Three-index conditions on a few orbitals: H₂CP with C–P at 2.4 Å, (9e, 9o)

The model geometry is planar C2v, with these bond lengths in Å: C–P 1.66; each C–H 1.10. Angle: H1–C–H2 115°. From there C–P is set to 2.4 Å, the pieces moving rigidly. H is the Coulomb Hamiltonian of 9 electrons in the 9 natural orbitals of a ²B₂ CASSCF/cc-pVDZ solution, with 7 inner orbitals (5 a₁, 1 b₁, 1 b₂) kept full. This finite model is defined by its integrals in double precision, and its lower bounds say nothing about the continuum.

Orbitals (C2v labels; main atomic weights):
1 (a₁): σ(C–H); C 2s 47%, H 1s 42%
2 (b₂): σ(C–H); C 2p 55%, H 1s 44%
3 (a₁): σ(C–P); P 3p 46%, C 2p 40%
4 (b₁): π(C–P); P 3p 55%, C 2p 44%
5 (b₂): P 3p
6 (b₁): π*(C–P); C 2p 55%, P 3p 45%
7 (a₁): σ*(C–P); P 3p 51%, C 2p 30%
8 (b₂): σ*(C–H); H 1s 54%, C 2p 41%
9 (a₁): σ*(C–H); H 1s 54%, C 2s 25%

The determinant Φ with occupations |222210000⟩ and unpaired spins up lies at −379.5373 hartree. E is H's lowest doublet eigenvalue, in millihartree (mEh) from there, and −E will be called the correlation energy. On which orbitals must T1 and T2′ be imposed to mend the DQG lower bound?

Energy bounds are rounded outwards (lower ones down, upper ones up). The gaps and percentages that follow come from the printed numbers.

⟨H⟩ is linear in the one- and two-electron density matrices (the moments), so its minimum under conditions that every state obeys is a lower bound, here certified in interval arithmetic. The minimizing moments are called the optimum. With annihilators a, occupations n = a†a and their total N, ⟨B†B⟩ ≥ 0 for any linear combination B of monomials aa (D), a†a† (Q) or a†a (G). For aaa (T1) or a†aa (T2), the three-electron terms cancel in ⟨B†B + BB†⟩ ≥ 0. T2′ is ⟨B†B + CC†⟩ ≥ 0, where C is of type a†aa and B adds single annihilators to it. With S_z = S = 1/2, the sum rules are ⟨X(N↑ − 5)⟩ = ⟨X(N↓ − 4)⟩ = ⟨XS₊⟩ = 0 for X = 1 or a†a.

Full CI (2,252 ²B₂ functions) gives a state Ψ with the leading weights |222210000⟩ 0.621, |222012000⟩ 0.149, |222111000⟩ 0.111, |221111100⟩ 0.035, |220210200⟩ 0.022, |220012200⟩ 0.012 and occupations 1.980, 1.974, 1.860, 1.498, 1.000, 0.503, 0.141, 0.023, 0.022. Ψ proves E ≤ −186.983 and is numerically exact, so a lower bound's gap to that is its own slack. DQG gives E ≥ −211.4 in 1.1 s, a gap of 24.417 mEh, or 13% of the correlation energy.

Restricted to k orbitals, T1 and T2′ are matrices with one row for each operator, or C(2k,3) + 2k C(2k,2) + 2k rows. The DQG optimum, with (uncertified) occupations 1.969, 1.967, 1.856, 1.530, 1.002, 0.465, 0.150, 0.030, 0.031, violates them by over 10⁻⁵ on 21 of the 36 pairs, 79 of the 84 triples and 126 of the 126 quadruples of orbitals. An eigenvalue is the least value of a condition's mean square over B with coefficients of norm 1. Each line below adds the conditions on one of the most violated sets to DQG, or on all sets of a size at once, as separate matrices.
orbitals | rows | lowest eigenvalue | E ≥ | DQG gap closed
{1,8} | 32 | −0.0042 | −211.3 | 0.4%
{4,5} | 32 | −0.0030 | −211.4 | 0%
{3,5,7} | 116 | −0.020 | −210.8 | 2.5%
{3,4,6} | 116 | −0.0075 | −211.4 | 0%
{3,6,7} | 116 | −0.0065 | −211.3 | 0.4%
{3,4,6,7} | 288 | −0.023 | −209.5 | 7.8%
{3,4,5,7} | 288 | −0.021 | −210.4 | 4.1%
{3,5,7,9} | 288 | −0.020 | −210.5 | 3.7%
{3,5,6,7} | 288 | −0.020 | −210.5 | 3.7%
all pairs | 1152 | – | −211.2 | 0.8%

Now grow the best of those quadruples, 3 [σ(C–P)], 4 [π(C–P)], 6 [π*(C–P)] and 7 [σ*(C–P)], by adding each time the orbital that exposes the lowest eigenvalue. The DQG optimum violates T1 on the set. Take B₁ = a₆↑a₃↓a₃↑ and B₂ = a₇↑a₄↓a₃↑ (braces are anticommutators).
rounded mean of | Ψ | DQG
{B₁†, B₁} = n₃↑n₃↓n₆↑ + (1−n₃↑)(1−n₃↓)(1−n₆↑) = 1 − n₃↑ − n₃↓ − n₆↑ + n₃↑n₃↓ + n₃↑n₆↑ + n₃↓n₆↑ | 0.272 | 0.271
{B₂†, B₂} = n₃↑n₄↓n₇↑ + (1−n₃↑)(1−n₄↓)(1−n₇↑) | 0.025 | 0.007
{B₁†, B₂} = [n₃↑ + (1−n₃↑)]a†₃↓a†₆↑a₇↑a₄↓ = a†₃↓a†₆↑a₇↑a₄↓ | −0.071 | −0.059
In the last column the cross term's size exceeds the Cauchy–Schwarz limit √(0.271×0.007) = 0.044. For B = B₁ + 4B₂, ⟨B†B + BB†⟩ = 0.271 + 16×0.007 − 8×0.059 = −0.089, against 0.104 in Ψ.
The DQG optimum violates T2′ on the set. Take B₁ = a†₃↑a₄↓a₄↑, B₂ = a†₇↑a₆↑a₄↓ and B₃ = a†₇↑a₆↓a₄↑.
rounded mean of | Ψ | DQG
{B₁†, B₁} = (1−n₃↑)n₄↑n₄↓ + n₃↑(1−n₄↑)(1−n₄↓) = n₃↑ − n₃↑n₄↑ − n₃↑n₄↓ + n₄↑n₄↓ | 0.181 | 0.175
{B₂†, B₂} = n₄↓n₆↑(1−n₇↑) + (1−n₄↓)(1−n₆↑)n₇↑ | 0.040 | 0.053
{B₃†, B₃} = n₄↑n₆↓(1−n₇↑) + (1−n₄↑)(1−n₆↓)n₇↑ | 0.023 | 0.013
{B₁†, B₂} = −[n₄↓ + (1−n₄↓)]a†₄↑a†₇↑a₆↑a₃↑ = −a†₄↑a†₇↑a₆↑a₃↑ | 0.059 | 0.071
{B₁†, B₃} = [n₄↑ + (1−n₄↑)]a†₄↓a†₇↑a₆↓a₃↑ = a†₄↓a†₇↑a₆↓a₃↑ | 0.002 | −0.020
{B₂†, B₃} = [(1−n₇↑) + n₇↑]a†₄↓a†₆↑a₆↓a₄↑ = a†₄↓a†₆↑a₆↓a₄↑ | 0.019 | 0.017
For B = B₁ − 2B₂ + 2B₃, the last column gives ⟨B†B + BB†⟩ = 0.175 + 4×0.053 + 4×0.013 − 4×0.071 − 4×0.020 − 8×0.017 = −0.061, against 0.053 in Ψ. With 288 rows on {3,4,6,7} (1.3 s), E ≥ −209.5: 7.8% of the DQG gap is closed.

Adding orbital 1, 2, 5, 8 or 9 would expose an eigenvalue of −0.0093, −0.0057, −0.017, −0.0055 or −0.011, so 5 [P 3p] is next. The previous optimum violates T1 on the enlarged set. Take B₁ = a₇↓a₇↑a₅↑ and B₂ = a₇↑a₅↓a₃↑.
rounded mean of | Ψ | optimum
{B₁†, B₁} = n₅↑n₇↑n₇↓ + (1−n₅↑)(1−n₇↑)(1−n₇↓) = 1 − n₅↑ − n₇↑ − n₇↓ + n₅↑n₇↑ + n₅↑n₇↓ + n₇↑n₇↓ | 0.114 | 0.100
{B₂†, B₂} = n₃↑n₅↓n₇↑ + (1−n₃↑)(1−n₅↓)(1−n₇↑) | 0.021 | 0.014
{B₁†, B₂} = −[n₇↑ + (1−n₇↑)]a†₅↑a†₇↓a₅↓a₃↑ = −a†₅↑a†₇↓a₅↓a₃↑ | 0.046 | 0.047
In the last column the cross term's size exceeds the Cauchy–Schwarz limit √(0.100×0.014) = 0.037. For B = B₁ − 2B₂, ⟨B†B + BB†⟩ = 0.100 + 4×0.014 − 4×0.047 = −0.032, against 0.014 in Ψ.
The previous optimum violates T2′ on the enlarged set. Take B₁ = a†₅↓a₇↓a₇↑ and B₂ = a†₅↑a₇↑a₃↑.
rounded mean of | Ψ | optimum
{B₁†, B₁} = (1−n₅↓)n₇↑n₇↓ + n₅↓(1−n₇↑)(1−n₇↓) = n₅↓ − n₅↓n₇↑ − n₅↓n₇↓ + n₇↑n₇↓ | 0.114 | 0.106
{B₂†, B₂} = n₃↑(1−n₅↑)n₇↑ + (1−n₃↑)n₅↑(1−n₇↑) | 0.021 | 0.013
{B₁†, B₂} = −[n₇↑ + (1−n₇↑)]a†₅↑a†₇↓a₅↓a₃↑ = −a†₅↑a†₇↓a₅↓a₃↑ | 0.046 | 0.047
In the last column the cross term's size exceeds the Cauchy–Schwarz limit √(0.106×0.013) = 0.037. For B = B₁ − 2B₂, ⟨B†B + BB†⟩ = 0.106 + 4×0.013 − 4×0.047 = −0.030, against 0.014 in Ψ. With 580 rows on {3,4,5,6,7} (1.5 s), E ≥ −208.4: 12% of the DQG gap is closed.

Adding orbital 1, 2, 8 or 9 would expose an eigenvalue of −0.0096, −0.0085, −0.0075 or −0.011, so 9 [σ*(C–H)] is next. The previous optimum violates T1 on the enlarged set. Take B₁ = a₇↑a₅↓a₅↑ and B₂ = a₉↑a₅↓a₅↑.
rounded mean of | Ψ | optimum
{B₁†, B₁} = n₅↑n₅↓n₇↑ + (1−n₅↑)(1−n₅↓)(1−n₇↑) = 1 − n₅↑ − n₅↓ − n₇↑ + n₅↑n₅↓ + n₅↑n₇↑ + n₅↓n₇↑ | 0.0002 | 0.0014
{B₂†, B₂} = n₅↑n₅↓n₉↑ + (1−n₅↑)(1−n₅↓)(1−n₉↑) | 0.0001 | 0.0004
{B₁†, B₂} = [n₅↑n₅↓ − (1−n₅↑)(1−n₅↓)]a†₇↑a₉↑ = −(1 − n₅↑ − n₅↓)a†₇↑a₉↑ | 0.0000 | −0.0016
In the last column the cross term's size exceeds the Cauchy–Schwarz limit √(0.0014×0.0004) = 0.0007. For B = B₁ + B₂, ⟨B†B + BB†⟩ = 0.0014 + 0.0004 − 2×0.0016 = −0.0014, against 0.0003 in Ψ.
The previous optimum violates T2′ on the enlarged set. For B = a†₉↑a₉↓a₆↓, {B†, B} = n₆↓(1−n₉↑)n₉↓ + (1−n₆↓)n₉↑(1−n₉↓) = n₉↑ − n₆↓n₉↑ + n₆↓n₉↓ − n₉↑n₉↓ has the mean 0.0045 in Ψ, but −0.0014 in that optimum. With 1,024 rows on {3,4,5,6,7,9} (1.9 s), E ≥ −207.4: 16% of the DQG gap is closed.

Adding orbital 1, 2 or 8 would expose an eigenvalue of −0.020, −0.0085 or −0.0079, so 1 [σ(C–H)] is next. With 1,652 rows on {1,3,4,5,6,7,9} (3.7 s), E ≥ −200.65: 44% of the DQG gap is closed.

Adding orbital 2 or 8 would expose an eigenvalue of −0.0097 or −0.0085, so 2 [σ(C–H)] is next. With 2,496 rows on {1,2,3,4,5,6,7,9} (6.9 s), E ≥ −196.60: 61% of the DQG gap is closed.

Orbital 8 [σ*(C–H)] comes last. With 3,588 rows on {1,2,3,4,5,6,7,8,9} (17 s), E ≥ −188.262: 95% of the DQG gap is closed, and 1.279 mEh (0.68% of the correlation energy) is left.

So 8 of the 9 orbitals, with 70% of the rows, bring 64% of what all 9 gain.